Ising three-leg ladder, with J₁, J₂, J₃, J₄, J₅ and h

Each cell of an infinite three-leg ladder has spins a, b and c, each ±1. A prime marks a spin of the previous cell. The energy is the sum over cells of w = J₁(ab + bc) + J₂(aa′ + cc′) + J₃bb′ + J₄ac + J₅(aba′b′ + bcb′c′) − h(a + b + c). Bound the least energy per cell, E₀, over all sequences, for (J₁, J₂, J₃, J₄, J₅, h) = (−2, 3, −1, 2, −1, 1), (2, 3, 1, 2, −2, 6) and (1, 6, 3, −5, 2, 16).

A sequence is a walk v → v′ on 8 states, the last cell, and w(x) is the cost of appending x. For any function u, u(v′) − u(v) telescopes, so E₀ ≥ min [w + u(v′) − u(v)] over all steps. Any cycle's mean cost is an upper bound, and the best u reaches the minimum mean cycle.

For (−2, 3, −1, 2, −1, 1), no step is cheaper than appending +++ to −−−, so E₀ ≥ −4 − 6 + 1 + 2 − 2 − 3 = −12. Let fₖ(v) = min [w + fₖ₋₁(v′)], with f₀ = 0, be the least cost of k steps from v.

v | w(+++) | w(++−) | w(+−+) | w(+−−) | w(−++) | w(−+−) | w(−−+) | w(−−−) | f₁ | f₂ | f₃ | f₄
+++ | −2 | −4 | 14 | 0 | −4 | 2 | 0 | −6 | −6 | −18 | −24 | −36
++− | −6 | 0 | 6 | 8 | −8 | 6 | −8 | 2 | −8 | −18 | −26 | −36
+−+ | 4 | −2 | 8 | −2 | −2 | 0 | −2 | −4 | −4 | −16 | −22 | −34
+−− | −4 | 6 | 4 | 2 | −10 | 8 | −6 | 0 | −10 | −18 | −28 | −36
−++ | −6 | −8 | 6 | −8 | 0 | 6 | 8 | 2 | −8 | −18 | −26 | −36
−+− | −10 | −4 | −2 | 0 | −4 | 10 | 0 | 10 | −10 | −16 | −28 | −34
−−+ | −4 | −10 | 4 | −6 | 6 | 8 | 2 | 0 | −10 | −18 | −28 | −36
−−− | −12 | −2 | 0 | −2 | −2 | 16 | −2 | 4 | −12 | −18 | −30 | −36

Cutting the walk into free pieces of k steps gives E₀ ≥ min fₖ/k = −12, −9, −10, −9. Karp's algorithm finds the cycle (+++ −−−), which gives E₀ ≤ −9, leaving gaps of 14%, 0, 4.5%, 0. Gaps are relative to the full range of the energy per cell, from the minimum to the maximum mean cycle, 22. Take u = min [fₖ + 9k] over k = 0 to 4. Then no excess Δ = w + u(v′) − u(v) + 9 is negative:

v | u | Δ(+++) | Δ(++−) | Δ(+−+) | Δ(+−−) | Δ(−++) | Δ(−+−) | Δ(−−+) | Δ(−−−)
+++ | 0 | 7 | 5 | 23 | 8 | 5 | 10 | 8 | 0
++− | 0 | 3 | 9 | 15 | 16 | 1 | 14 | 0 | 8
+−+ | 0 | 13 | 7 | 17 | 6 | 7 | 8 | 6 | 2
+−− | −1 | 6 | 16 | 14 | 11 | 0 | 17 | 3 | 7
−++ | 0 | 3 | 1 | 15 | 0 | 9 | 14 | 16 | 8
−+− | −1 | 0 | 6 | 8 | 9 | 6 | 19 | 9 | 17
−−+ | −1 | 6 | 0 | 14 | 3 | 16 | 17 | 11 | 7
−−− | −3 | 0 | 10 | 12 | 9 | 10 | 27 | 9 | 13

Δ vanishes along −−− → +++ → −−−, which repeats (+++ −−−), so E₀ = 2J₁ − 2J₂ − J₃ + J₄ + 2J₅ = −9. The only other such cycles, (++− −−+) and (+−− −++), share no state with it or each other, so there is no residual entropy. Now vary h ≥ 0 alone. As E₀ is concave, certificates at the crossings and limits (not shown) prove the whole table.

a ground state | E₀ | range
(+++ −−−) | −9 | 0 ≤ h ≤ 2
(++− −++) | −7 − h | 2 ≤ h ≤ 4
(+++) | 1 − 3h | h ≥ 4

For (2, 3, 1, 2, −2, 6), no step is cheaper than appending +++ to −−−, so E₀ ≥ 4 − 6 − 1 + 2 − 4 − 18 = −23.

v | w(+++) | w(++−) | w(+−+) | w(+−−) | w(−++) | w(−+−) | w(−−+) | w(−−−) | f₁ | f₂ | f₃ | f₄
+++ | −9 | −7 | 1 | 3 | −7 | 3 | 3 | 13 | −9 | −18 | −33 | −44
++− | −11 | −5 | −9 | 13 | −9 | 5 | −7 | 23 | −11 | −26 | −37 | −52
+−+ | −3 | −9 | −5 | 5 | −9 | −7 | 5 | 23 | −9 | −26 | −35 | −52
+−− | −13 | 1 | −7 | 7 | −19 | 3 | 3 | 25 | −19 | −30 | −45 | −56
−++ | −11 | −9 | −9 | −7 | −5 | 5 | 13 | 23 | −11 | −26 | −37 | −52
−+− | −13 | −7 | −19 | 3 | −7 | 7 | 3 | 33 | −19 | −28 | −45 | −54
−−+ | −13 | −19 | −7 | 3 | 1 | 3 | 7 | 25 | −19 | −30 | −45 | −56
−−− | −23 | −9 | −9 | 5 | −9 | 13 | 5 | 27 | −23 | −32 | −41 | −56

So E₀ ≥ min fₖ/k = −23, −16, −15, −14. Karp's algorithm finds the cycle (++− −−+), which gives E₀ ≤ −13, leaving gaps of 25%, 7.5%, 5.0%, 2.5%. Gaps are relative to the full range, 40. Take u = min [fₖ + 13k] over k = 0 to 4. Then no excess Δ = w + u(v′) − u(v) + 13 is negative:

v | u | Δ(+++) | Δ(++−) | Δ(+−+) | Δ(+−−) | Δ(−++) | Δ(−+−) | Δ(−−+) | Δ(−−−)
+++ | 0 | 4 | 6 | 14 | 10 | 6 | 10 | 10 | 16
++− | 0 | 2 | 8 | 4 | 20 | 4 | 12 | 0 | 26
+−+ | 0 | 10 | 4 | 8 | 12 | 4 | 0 | 12 | 26
+−− | −6 | 6 | 20 | 12 | 20 | 0 | 16 | 16 | 34
−++ | 0 | 2 | 4 | 4 | 0 | 8 | 12 | 20 | 26
−+− | −6 | 6 | 12 | 0 | 16 | 12 | 20 | 16 | 42
−−+ | −6 | 6 | 0 | 12 | 16 | 20 | 16 | 20 | 34
−−− | −10 | 0 | 14 | 14 | 22 | 14 | 30 | 22 | 40

Δ vanishes along −−+ → ++− → −−+, which repeats (++− −−+), so E₀ = 2J₅ − 2J₂ − J₃ − J₄ = −13. The only other such cycles, (+−+ −+−) and (+−− −++), share no state with it or each other, so there is no residual entropy. Now vary h ≥ 0 alone.

a ground state | E₀ | range
(++− −−+) | −13 | 0 ≤ h ≤ 22/3
(+++) | 9 − 3h | h ≥ 22/3

For (1, 6, 3, −5, 2, 16), no step is cheaper than appending +++ to −+−, so E₀ ≥ 2 − 12 + 3 − 5 − 4 − 48 = −64.

v | w(+++) | w(++−) | w(+−+) | w(+−−) | w(−++) | w(−+−) | w(−−+) | w(−−−) | f₁ | f₂ | f₃ | f₄
+++ | −32 | −8 | −18 | 18 | −8 | −4 | 18 | 34 | −32 | −68 | −100 | −136
++− | −48 | 8 | −26 | 26 | −24 | 12 | 10 | 42 | −48 | −80 | −116 | −148
+−+ | −46 | −14 | −4 | 24 | −14 | −2 | 24 | 32 | −46 | −78 | −114 | −146
+−− | −54 | −6 | −20 | 40 | −22 | 6 | 8 | 48 | −54 | −86 | −122 | −154
−++ | −48 | −24 | −26 | 10 | 8 | 12 | 26 | 42 | −48 | −80 | −116 | −148
−+− | −64 | −8 | −34 | 18 | −8 | 28 | 18 | 50 | −64 | −96 | −132 | −164
−−+ | −54 | −22 | −20 | 8 | −6 | 6 | 40 | 48 | −54 | −86 | −122 | −154
−−− | −62 | −14 | −36 | 24 | −14 | 14 | 24 | 64 | −62 | −94 | −130 | −162

So E₀ ≥ min fₖ/k = −64, −48, −44, −41. Karp's algorithm finds the cycle (+++ −+−), which gives E₀ ≤ −34, leaving gaps of 31%, 14%, 10%, 7.1%. Gaps are relative to the full range, 98. Take u = min [fₖ + 34k] over k = 0 to 4. Then no excess Δ = w + u(v′) − u(v) + 34 is negative:

v | u | Δ(+++) | Δ(++−) | Δ(+−+) | Δ(+−−) | Δ(−++) | Δ(−+−) | Δ(−−+) | Δ(−−−)
+++ | 0 | 2 | 12 | 4 | 32 | 12 | 0 | 32 | 40
++− | −14 | 0 | 42 | 10 | 54 | 10 | 30 | 38 | 62
+−+ | −12 | 0 | 18 | 30 | 50 | 18 | 14 | 50 | 50
+−− | −20 | 0 | 34 | 22 | 74 | 18 | 30 | 42 | 74
−++ | −14 | 0 | 10 | 10 | 38 | 42 | 30 | 54 | 62
−+− | −30 | 0 | 42 | 18 | 62 | 42 | 62 | 62 | 86
−−+ | −20 | 0 | 18 | 22 | 42 | 34 | 30 | 74 | 74
−−− | −28 | 0 | 34 | 14 | 66 | 34 | 46 | 66 | 98

Δ vanishes along −+− → +++ → −+−, which repeats (+++ −+−), so E₀ = J₃ + J₄ − 2J₂ − 2J₅ − h = −34. No other cycle ties. A cheapest fault, …(+++ −+−) +++ +++ −+− (+++ −+−)…, pays 2 on +++ → +++. Now vary h ≥ 0 alone.

a ground state | E₀ | range
(+++ −+−) | −18 − h | 0 ≤ h ≤ 17
(+++) | 16 − 3h | h ≥ 17